A ground-state bootstrap for a spin-½ chain of period two with XXX, YY and Z terms

Each cell n ∈ ℤ has two spins ½, with Pauli matrices (Xₙ, Yₙ, Zₙ) and (X′ₙ, Y′ₙ, Z′ₙ), and

H = Σₙ [XₙX′ₙXₙ₊₁ + 0.75 YₙY′ₙ + 0.5 Z′ₙ].

Without a trial state, bound ⟨YₙY′ₙ⟩ and the energy per cell, e, in every translation-invariant ground state.

Bounds are rounded outwards (lower ones down, upper ones up). Widths and percentages come from the printed bounds.

A ground state is stationary and no local operator A can lower its energy, so ⟨[H, A]⟩ = 0 and ⟨A†[H, A]⟩ ≥ 0. For example,

[H, Xₙ] = 2i(−0.75ZₙY′ₙ),
[H, Zₙ] = 2i(0.75XₙY′ₙ − Xₙ₋₁X′ₙ₋₁Yₙ − YₙX′ₙXₙ₊₁),
[H, X′ₙ] = 2i(0.5Y′ₙ − 0.75YₙZ′ₙ),
[H, Z′ₙ] = 2i(0.75YₙX′ₙ − XₙY′ₙXₙ₊₁).

A semidefinite program over locally translation-invariant density matrices on five spins (ordered 1, 1′, 2, …) gives only ⟨YₙY′ₙ⟩ ≥ −1. Each line adds one equation, or the real part of one inequality, rescaled and with its strings translated to the origin. It was picked for its gain and brevity, from up to 12 violated ones tried at that step. Its value at the previous optimum and the program's new bound follow. Any last steps that gained almost nothing are left out.
- A = X₁X′₁Z₂Y′₂: ⟨4Y₁Y′₁ − 3X₁X′₁X₂ + 2X₁X′₁Z₂X′₂ − 2X₁Y′₁Z₂Y′₂⟩ = 0 (was −4.00), and now ⟨YₙY′ₙ⟩ ≥ −0.815.
- A = 3X₁X′₁ − iX₁Y′₁: ⟨20Z′₁ + 3Y₁Y′₁ + 4X₁X′₁X₂⟩ ≤ −12 (was 0.63), and now ⟨YₙY′ₙ⟩ ≥ −0.706.
- A = Y₁X′₁: ⟨3Z′₁ − 2Y₁Y′₁ − 4Z₁X₂ − 4X₁X′₁Z₂X′₂⟩ = 0 (was −1.48), and now ⟨YₙY′ₙ⟩ ≥ −0.696.
- A = X₁Y′₁X₂: ⟨4Z′₁ − 3Z₁X₂ − 2X₁X′₁X₂ − 3X₁Y′₁Z₂Y′₂⟩ = 0 (was 0.99), and now ⟨YₙY′ₙ⟩ ≥ −0.632.

Starting afresh from ⟨YₙY′ₙ⟩ ≤ 1:
- A = 2X₁ + iZ₁Y′₁: ⟨2Z′₁ + 15Y₁Y′₁ + 4X₁X′₁X₂⟩ ≤ −12 (was 15.00), and now ⟨YₙY′ₙ⟩ ≤ −0.508.
- A = X₁X′₁Z₂Y′₂: ⟨4Y₁Y′₁ − 3X₁X′₁X₂ + 2X₁X′₁Z₂X′₂ − 2X₁Y′₁Z₂Y′₂⟩ = 0 (was 1.33), and now ⟨YₙY′ₙ⟩ ≤ −0.524.
- A = X₁Y′₁X₂: ⟨4Z′₁ − 3Z₁X₂ − 2X₁X′₁X₂ − 3X₁Y′₁Z₂Y′₂⟩ = 0 (was −1.31), and now ⟨YₙY′ₙ⟩ ≤ −0.529.

Starting afresh from e ≤ 1.499:
- A = X₁ − Z₁X′₁ + 2iZ₁Y′₁: ⟨13Z′₁ + 17Y₁Y′₁ + 4Z₁X₂ + 24X₁X′₁X₂ + 16X₁X′₁X₂Z′₂ + 4X₁X′₁Z₂X′₂⟩ ≤ −20 (was 45.82), and now e ≤ −0.190.
- A = Y₁ + 2iX′₁ − 2Y₁Z′₁: ⟨Z′₁ + 14Y₁Y′₁ − 4Z₁X₂ + 12X₁X′₁X₂ − 8X₁X′₁X₂Z′₂ − 4X₁X′₁Z₂X′₂⟩ ≤ −12 (was 4.49), and now e ≤ −0.613.
- A = 2X₁X′₁ − iX₁Y′₁: ⟨10Z′₁ + 3Y₁Y′₁ + 4X₁X′₁X₂⟩ ≤ −8 (was 0.87), and now e ≤ −0.832.

The state may be averaged over complex conjugation and over the Pauli strings that commute with H, which settles many equations. With the remaining ones that fit the window (for single strings A within it), and the inequalities of all A on k adjacent spins, the bounds are as follows. Where a smaller program happened to certify slightly more, the tables keep its bound. Widths are those of e, relative to the estimate |e| ≈ 1.45997 from the trial state below.

spins | k | equations | ⟨YₙY′ₙ⟩ | e | width / |e| | time
3 | 1 | 0 | −1 to 0.001 | −1.821 to −0.499 | 91% | 0.04 s
4 | 1 | 3 | −0.642 to −0.309 | −1.519 to −0.629 | 61% | 0.06 s
5 | 3 | 6 | −0.630 to −0.592 | −1.493 to −1.415 | 5.3% | 0.2 s
6 | 3 | 28 | −0.623 to −0.601 | −1.478 to −1.430 | 3.3% | 0.5 s
7 | 4 | 60 | −0.6215 to −0.608 | −1.4765 to −1.449 | 1.9% | 4 s

A matrix-product state of bond dimension 32 has ⟨YₙY′ₙ⟩ = −0.6133 and proves e ≤ −1.45997. On seven spins:

conditions | ⟨YₙY′ₙ⟩
equations only | −0.6215 to 0.622
equations, k = 1 | −0.6215 to −0.320
equations, k = 2 | −0.6215 to −0.572
equations, k = 3 | −0.6215 to −0.602
equations, k = 4 | −0.6215 to −0.608
e ≤ −1.45997 only | −0.723 to −0.518
equations, k = 4, e ≤ −1.45997 | −0.6215 to −0.6130

The interval from commutators, of width 0.0135, is 15 times narrower than the one from the trial energy, of width 0.205. On seven spins positivity alone gives e ≥ −1.4790, and commutators raise that to −1.4765, closing about 13% of its gap to −1.45997. Without a trial state, the best bounds are −0.6215 ≤ ⟨YₙY′ₙ⟩ ≤ −0.608 and −1.4765 ≤ e ≤ −1.449. They come from the first table's row for seven spins. The programs' certificates are not printed.